Raising a lower bound one Pauli string at a time: 6 electrons in 5 orbitals of carbamic acid with its C–O4 bond stretched to 3.35 Å

Carbamic acid (CH₃NO₂, SMILES NC(=O)O, with its heavy atoms numbered from the left), with its C–O4 bond stretched from 1.35 to 3.35 Å. It lies in the xy plane. Bond lengths in Å: N–C 1.35; C–O3 1.20. We keep 6 electrons in 5 localized RHF/6-31G orbitals, and freeze the other 26. Filled in the mean field: 1 = πz(C–O3), 2 = π(C–O3), 3 = σ(C–O4). Empty: 4 = σ*(O3–C–O4), 5 = πz*(N–C–O3).

We keep only the states in which each of the orbital pairs (1, 5) and (3, 4) holds one up and one down electron. Orbital 2 stays full. Each electron is then a qubit, which is 0 in the first orbital of its pair and 1 in the second. Qubits 1 and 2 are the pairs' up electrons, and 3 and 4 their down electrons. Leaving out states can only raise the energy, so a lower bound for these qubits is not one for the whole active space. In Pauli strings, with rounded coefficients in millihartree and without its constant or any very small terms, H is defined as the average of this sum and its image under the exchange of qubits 1 ↔ 3 and 2 ↔ 4:
−106 X1 − 513 Z1 − 198 X2 − 193 Z2 + 19 X1X2 − 25 X1Z2 + 12 Z1X2 − 18 Z1Z2 + 122 X1X3 + 158 X1Z3 + 59 Z1Z3 + 29 X1X4 − 26 X1Z4 + 21 Z1X4 − 17 Z1Z4 + 172 X2X4 + 165 X2Z4 + 49 Z2Z4

E₀ is the lowest eigenvalue of this H. Its energy is linear in the moments, the expectation values of Pauli strings. As H is real, we can take the state to be real, so that strings with an odd number of Y's have moment zero. We also average the state over the exchange, so that a string and its image have the same moment. Minimizing ⟨H⟩ over all values of the moments that meet a chosen set of necessary conditions is a semidefinite program, and gives a lower bound (the moment or sum-of-squares hierarchy, or bootstrap).

The conditions that we impose are:
- Box bounds: every moment is within ±1.
- The square O†O has ⟨O†O⟩ ≥ 0 for every real combination O of the operators in a chosen basis, so that their moment matrix ⟨A†B⟩ is positive semidefinite. The basis can hold 1 and any string, times i if it has an odd number of Y's. Products follow from X² = Y² = Z² = 1, XY = iZ, YZ = iX and ZX = iY. A moment enters the program when it first appears in H or in a condition, so a larger basis can bring new unknowns. So we test a candidate on the known part of its matrix, leaving out the operators whose products with it are new moments.

This H is small enough to diagonalize, so we do that first. To make a trial state, we take the main kets of the exact lowest state, and optimize and round their amplitudes. This trial state, which we don't normalize, gives an upper bound. Its kets give the qubits in order, with Z = 1 on 0 and Z = −1 on 1.
ψ = 200|0000⟩ − 92|0101⟩ − 40|0100⟩ − 40|0001⟩ − 24|1010⟩ + 13|1111⟩ + 9|1101⟩ + 9|0111⟩ − 7|1000⟩ − 7|0010⟩ + 5|1100⟩ + 5|1110⟩ + 5|0011⟩ + 5|1011⟩
Its energy is U ≈ −725.954, and its correlation energy, counted from its first ket, is 93. By the gap we mean U minus the lower bound, and by a gain or loss a rise or fall of the lower bound. We also use E₀ to judge our progress and decide when to stop.

We start with these operators in the basis:
Basis: 1, X1, iY1, Z1, X2, iY2, Z2, X3, iY3, Z3, X4, iY4, Z4
The bound is then −770.4.

At each step we look for single operators or small groups that would rule out the current minimizer, and shortlist them, mainly by cheap estimates that use ψ. We try each candidate by solving again, and keep the one that raises the bound most per operator. Those that we show or work through are picked afterwards: the winner, and a sample that favours large gains and violations. Choices are made before rounding, and ties or very near ties are broken arbitrarily. Gains, losses and computed bounds follow from the rounded gaps, so a very small gain or loss shows as zero. Moments, matrix entries, weights and other diagnostics are each rounded from unrounded values, so they can disagree in the last digits, or show as zero when small. Numbers are computed in floating point unless they are called proved. Proved bounds are rounded outwards, and the windows between them come from the printed numbers, as do percentages. By the minimizer we mean the optimal moments, taken near their analytic centre if they aren't unique.

The dual solution is a certificate: it writes ⟨H⟩ as the bound plus nonnegative terms, such as weighted squares. A term's slack is its value in ψ, so the slacks add up to the gap and show where the bound, or ψ, falls short. In a tight certificate, an operator's square can therefore have a large weight only if the operator nearly annihilates ψ. A certificate's split into squares isn't unique, so squares that we quote in different places can come from different splits. If a square averages to −v at the minimizer, forcing it up to zero should raise the bound by about kv²/2, where k is its stiffness. A new operator often gains more than that, since it allows other squares too. One extra solve gives the stiffness of every square: 1/k = gᵀ(∇²Φ)⁻¹g, where g is the gradient of that average with respect to the independent moments, and Φ = −μ Σ log det is the interior-point solver's barrier, summed over the blocks and scalar inequalities, at the central path's point with μ = gap/200.

Step 1. The gap is 44.4. We try 51 candidates, and show 9.
Terms with most slack, taking at most one from each block: the square of X2 + X4 + 0.58 Z2 − 0.62 + … with weight 73 has 29.
add | lowest eigenvector of the enlarged matrix | eigenvalue −v | eigenvector's square in ψ | k | kv²/2 | gain
Z1Z2 | 0.5 Z1Z2 − 0.4 iY2 − 0.4 Z2 + 0.4 Z1 + … | −0.10 | 0.046 | 52 | 0.3 | 0.7
iX1Y3 | 0.5 Z3 + 0.5 Z1 + 0.3 iX1Y3 − 0.5 + … | −0.12 | 0.17 | 790 | 5.7 | 9.3
Z1X3 | 0.7 X3 + 0.4 iY3 − 0.4 Z1X3 − 0.3 iY1 + … | −0.10 | 0.021 | 1300 | 6.5 | 7.6
X2X4 | 0.4 X2X4 − 0.4 Z2 − 0.4 Z4 + 0.6 + … | −0.26 | 0.23 | 1400 | 47 | 27.7
iX2Y4 | 0.6 Z4 + 0.6 Z2 + 0.5 iX2Y4 − 0.2 + … | −0.71 | 0.20 | 160 | 40 | 12.2
X2Z4 | 0.5 iY4 + 0.5 X2Z4 − 0.5 iY2 − 0.3 X2 + … | −0.65 | 0.23 | 150 | 32 | 31.7
iY2X4 | 0.6 Z2 + 0.6 Z4 + 0.5 iY2X4 − 0.2 + … | −0.71 | 0.20 | 160 | 40 | 12.2
iY2Z4 | 0.6 X4 + 0.5 X2 − 0.5 iY2Z4 + 0.3 iY2 + … | −0.65 | 0.25 | 150 | 32 | 9.7
Z2X4 | 0.5 iY2 + 0.5 Z2X4 − 0.5 iY4 − 0.3 X4 + … | −0.65 | 0.23 | 150 | 32 | 31.7
We keep X2Z4.

Step 2. The gap is 12.73. We try 51 candidates, and show 12.
The minimizer has ⟨Z1Z3⟩ = 0.73 (0.99 in ψ), ⟨X1X3⟩ = −0.37 (−0.24 in ψ; coefficient 122 in ⟨H⟩, counting every term with this moment), ⟨Y1Y3⟩ = 0.38 (0.25 in ψ; coefficient 0 in ⟨H⟩) and ⟨Z1⟩ = 0.92. For O = Z1 + Z3 + 0.7 iY1X3 − 1.7,
⟨O†O⟩ = 5.38 + 2⟨Z1Z3⟩ + 1.4⟨X1X3⟩ − 6.8⟨Z1⟩ − 1.4⟨Y1Y3⟩ = 5.38 + 1.46 − 0.52 − 6.26 − 0.53 = −0.47, against 0.12 in ψ.
Adding iY1X3 would bring in the new moments ⟨X1Y2Y3⟩ and ⟨Y1Y2X3⟩, and give the enlarged matrix the lowest eigenvalue −0.11, whose eigenvector's square has stiffness 910, which suggests a gain of 5.5. It gains 10.08.
Gains from other candidates: Z1X2 → 1.43; X1X3 → 4.78; X1X4 and iY1X4 → 2.17; Z1X4 → 1.68; X2Z3 → 1.71; X3X4 → 1.55; Z3X4 → 1.52; Z1X2Z3 → 1.08; Z1X2X4 → 1.91; Z1Z3X4 → 1.12; Z2X3X4 → 0.96.
We keep iY1X3.

Step 3. The gap is 2.653. We try 51 candidates, and show 8.
Terms with most slack: the square of X2 + 0.79 X4 − 0.58 X3 − 0.57 iY3 + … with weight 78 has 1.6.
The minimizer has ⟨Z1X2⟩ = 0.06 (−0.16 in ψ; coefficient 12 in ⟨H⟩), ⟨Z1Z3⟩ = 0.95 and ⟨Z1X4⟩ = −0.17. For O = Z1 − X2 − Z3 + Z1X2Z3,
⟨O†O⟩ = 4 − 4⟨Z1X2⟩ − 4⟨Z1Z3⟩ + 4⟨Z1X4⟩ = 4.00 − 0.24 − 3.80 − 0.68 = −0.72, against 0.023 in ψ.
Adding Z1X2Z3 would bring in 6 new moments, and give eigenvalue −0.18 and stiffness 140, so we expect 2.3. It gains 0.630.
Other candidates:
add | eigenvector | −v | in ψ | k | kv²/2 | gain
X1Z3 | 0.6 X1 + 0.4 Z3 − 0.4 X1Z3 − 0.6 + … | −0.0084 | 0.0010 | 5600 | 0.20 | 0.236
Z1X3 | 0.6 X3 + 0.4 Z1 − 0.4 Z1X3 − 0.6 + … | −0.010 | 0.0007 | 4600 | 0.23 | 0.263
Z1Z3 | 0.5 Z3 − 0.5 Z1Z3 + 0.5 Z1 − 0.5 + … | −0.016 | 0.0008 | 3000 | 0.38 | 0.197
X2X4 | 0.5 X2 + 0.4 X4 − 0.4 X2X4 − 0.4 + … | −0.070 | 0.0063 | 380 | 0.93 | 1.331
iX2Y4 | 0.4 Z4 + 0.4 Z3 + 0.3 iX2Y4 − 0.5 + … | −0.016 | 0.013 | 720 | 0.092 | 0.272
Z2X4 | 0.5 X2Z4 + 0.5 Z2X4 + 0.4 iY4 + 0.4 iY2 + … | −0.11 | 0.013 | 48 | 0.29 | 1.211
Z1Z3Z4 | 0.6 Z1 − 0.6 Z3 − 0.4 Z1Z3Z4 + 0.4 Z4 + … | −0.030 | 0.020 | 98 | 0.044 | 0.066
We keep X2X4. To see why X2X4 and the constant go together, note that X2X4|0101⟩ = |0000⟩. These kets have amplitudes −92 and 200 in ψ, so they cancel in X2X4 + 0.46. Its square averages to 0.61 in ψ, against 1.0 for X2X4 alone. The new certificate has X2X4 in the square of X4 + 0.99 X2 − 0.83 X2X4 + 0.63 iY4 + 0.6 iY2 − 0.92 + …, with weight 23, and its cross terms with X2X4 supply 48 of the coefficient 165 of ⟨X2Z4⟩ in ⟨H⟩.

Step 4. The gap is 1.322. We try 50 candidates, and show 7.
Terms with most slack: the square of X3 + 0.98 iY3 + 0.49 Z3 − 0.65 + … with weight 159 has 0.72.
The off-diagonal moments that lower the minimizer's energy most, relative to ψ, are ⟨X2Z4⟩ = −0.461 (−0.453 in ψ; coefficient 165 in ⟨H⟩), ⟨X1X4⟩ = −0.053 (−0.025 in ψ; coefficient 29 in ⟨H⟩) and ⟨X1Z2⟩ = 0.008 (−0.011 in ψ; coefficient −25 in ⟨H⟩).
The minimizer has ⟨Z1X2X4⟩ = −0.598 (−0.626 in ψ; coefficient 0 in ⟨H⟩), ⟨Z1⟩ = 0.962 and ⟨X2X4⟩ = −0.653. For O = Z3 − X2X4 + X2Z3X4 − 1,
⟨O†O⟩ = 4 − 4⟨Z1X2X4⟩ + 4⟨X2X4⟩ − 4⟨Z1⟩ = 4.000 + 2.392 − 2.612 − 3.848 = −0.068, against 0.038 in ψ.
Adding X2Z3X4 would bring in the new moments ⟨X1X2Z3X4⟩, ⟨Y1X2Y3X4⟩ and ⟨Z1X2Z3X4⟩, and give eigenvalue −0.022 and stiffness 69, so we expect 0.017. It gains 0.052.
Other candidates:
add | eigenvector | −v | in ψ | k | kv²/2 | gain
Z1X4 | 0.6 iY4 + 0.4 X2Z4 + 0.4 Z1X4 − 0.3 iY2 + … | −0.016 | 0.0078 | 91 | 0.012 | 0.028
iX2Y4 | 0.7 iX2Y4 + 0.4 Z4 + 0.3 Z2 − 0.2 Z1 + … | −0.020 | 0.0088 | 97 | 0.019 | 0.561
X3Z4 | 0.4 iY3 + 0.4 Z3 + 0.08 X3Z4 − 0.5 + … | −0.0036 | 0.0017 | 29000 | 0.19 | 0.281
X1X2X4 | 0.4 Z4 + 0.3 X2 + 0.09 X1X2X4 − 0.5 + … | −0.0040 | 0.0016 | 15000 | 0.12 | 0.569
X2X3X4 | 0.4 iY2 + 0.3 X3 + 0.08 X2X3X4 − 0.5 + … | −0.0038 | 0.0017 | 23000 | 0.17 | 0.567
iY2X3X4 | 0.6 X2X4 − 0.4 Z2 + 0.05 iY2X3X4 + 0.6 + … | −0.0015 | 0.0017 | 20000 | 0.023 | 0.069
We keep X1X2X4.

Step 5. The gap is 0.753. We try 50 candidates, and show 6.
Terms with most slack: the square of X2X4 − 0.73 iY1 − 0.69 X1 + 1.68 + … with weight 47 has 0.33.
The minimizer has ⟨Z1Z4⟩ = 0.618 (0.589 in ψ), ⟨Z1X4⟩ = −0.180, ⟨X2X4⟩ = −0.652 and ⟨X2Z4⟩ = −0.461. For O = Z2 + 0.9 iY2X4 − 0.7 Z3 − 0.5 X2,
⟨O†O⟩ = 2.55 + 1.8⟨X2X4⟩ − 1.4⟨Z1Z4⟩ + 0.9⟨X2Z4⟩ + 0.7⟨Z1X4⟩ = 2.550 − 1.174 − 0.865 − 0.415 − 0.126 = −0.030, against 0.028 in ψ.
Adding iY2X4 would bring in the new moments ⟨Y1X2Y4⟩, ⟨Y1Y2X4⟩ and ⟨Y1Y2X3X4⟩, and give eigenvalue −0.021 and stiffness 470, so we expect 0.10. It gains 0.294.
Gains from other candidates: iX2Y4 → 0.290; iY1X2X4 → 0.212; Y1Y2X4 → 0.058; Z1X2X4 → 0.245; X2Z3X4 → 0.245.
We keep iY2X4. Note that iY2X4|0101⟩ = Z2|0000⟩. These kets have amplitudes −92 and 200 in ψ, so they cancel in iY2X4 + 0.46 Z2. Its square averages to 0.61 in ψ, against 1.0 for iY2X4 alone. The new certificate has iY2X4 in the square of iY2X4 + 0.99 Z2 + 0.59 X4 − 0.66 + …, with weight 20, and its cross terms with iY2X4 supply 39 of the coefficient 172 of ⟨X2X4⟩ in ⟨H⟩.

Step 6. The gap is 0.459. We try 50 candidates, and show 6.
add | eigenvector | −v | in ψ | k | kv²/2 | gain
Z1X4 | 0.5 X2 − 0.4 X2Z4 − 0.2 Z1X4 − 0.4 + … | −0.0017 | 0.0020 | 16000 | 0.023 | 0.030
iX2Y4 | 0.5 iX2Y4 + 0.4 Z4 + 0.4 iY2X4 + 0.3 X2X4 + … | −0.0052 | 0.0014 | 5000 | 0.068 | 0.212
iY3Z4 | 0.4 X2 − 0.3 Z2 + 0.06 iY3Z4 + 0.5 + … | −0.0015 | 0.00083 | 31000 | 0.035 | 0.037
iY1X2X4 | 0.4 iY1 + 0.4 X1 + 0.4 Z3 + 0.4 iY1X2X4 + … | −0.0082 | 0.0028 | 2100 | 0.071 | 0.295
Z1Z3X4 | 0.6 Z3 − 0.5 Z1 + 0.4 Z1Z3X4 − 0.4 X4 + … | −0.011 | 0.0028 | 400 | 0.024 | 0.023
iX2Y3X4 | 0.4 Z2 + 0.3 iY2 − 0.07 iX2Y3X4 − 0.4 + … | −0.0023 | 0.00053 | 50000 | 0.13 | 0.252
We keep iY1X2X4. Note that iY1X2X4|0000⟩ = −X1X2X4|0000⟩. So this ket of ψ is annihilated by iY1X2X4 + X1X2X4. Its square averages to 0.072 in ψ, against 1.0 for iY1X2X4 alone.

Step 7. The gap is 0.164. We try 50 candidates, and show 7.
add | eigenvector | −v | in ψ | k | kv²/2 | gain
Y1Y3 | 0.5 iY1X3 − 0.5 Y1Y3 + 0.4 X2X4 + 0.3 iY2X4 + … | −0.0014 | 0.00069 | 4500 | 0.004 | 0.018
Z1Z3 | 0.5 Z1 − 0.5 Z1Z3 + 0.4 Z3 − 0.4 + … | −0.0017 | 0.00036 | 17000 | 0.025 | 0.041
iY3X4 | 0.5 Z3 + 0.4 X2X4 + 0.4 X2Z4 − 0.04 iY3X4 + … | −0.0014 | 0.00035 | 20000 | 0.020 | 0.048
Z1X2Z3 | 0.6 Z1 − 0.6 Z3 + 0.4 Z1X2Z3 − 0.4 X2 + … | −0.0046 | 0.0024 | 1200 | 0.013 | 0.020
Z1Z3X4 | 0.6 Z3 − 0.4 Z1 + 0.4 Z1Z3X4 − 0.4 X4 + … | −0.0056 | 0.0024 | 1100 | 0.017 | 0.024
iY2Z3X4 | 0.5 iY2X4 + 0.3 Z1 − 0.1 iY2Z3X4 − 0.5 + … | −0.00084 | 0.00076 | 52000 | 0.018 | 0.019
iZ2Y3X4 | 0.5 Z3 − 0.3 X2 − 0.06 iZ2Y3X4 − 0.4 + … | −0.0021 | 0.00056 | 9000 | 0.020 | 0.023
We keep iY3X4.

With 7 operators added, the bound is −726.070 and the gap is 0.116. We stop here, because little is left to gain in this way.

Putting every allowed operator into the basis would leave a gap of 0.015.

The sum-of-squares certificate for the conditions that we chose, rounded to rational numbers and verified in exact arithmetic, proves E₀ ≥ −726.070. These are some of its main squares:
weight | operator | slack
115 | X3 + 0.94 iY3 + 0.52 Z1 − 0.79 + … | 0.041
34 | Z2 + 0.87 X4 + 0.69 Z4 − 1.26 + … | 0.042
23 | X1 + iY1 − 0.54 X2X4 − 0.68 + … | 0.012
17 | Z3 + 0.68 X2X4 − 0.52 X2 − 0.45 Z4 + … | 0.016
4.0 | X2X4 − 0.84 X2 + 0.82 Z1 + 0.78 iY2X4 + … | 0.004
Note that X3|0000⟩ = −iY3|0000⟩. So this ket of ψ is annihilated by X3 + iY3. Its square averages to 0.072 in ψ, against 1.0 for X3 alone.

With the trial state, we have proved −726.070 ≤ E₀ ≤ −725.953, a window of 0.117, or 0.13% of ψ's correlation energy. Our earlier diagonalization gave E₀ ≈ −725.968, so the lower bound is off by 0.102 and the upper by 0.015.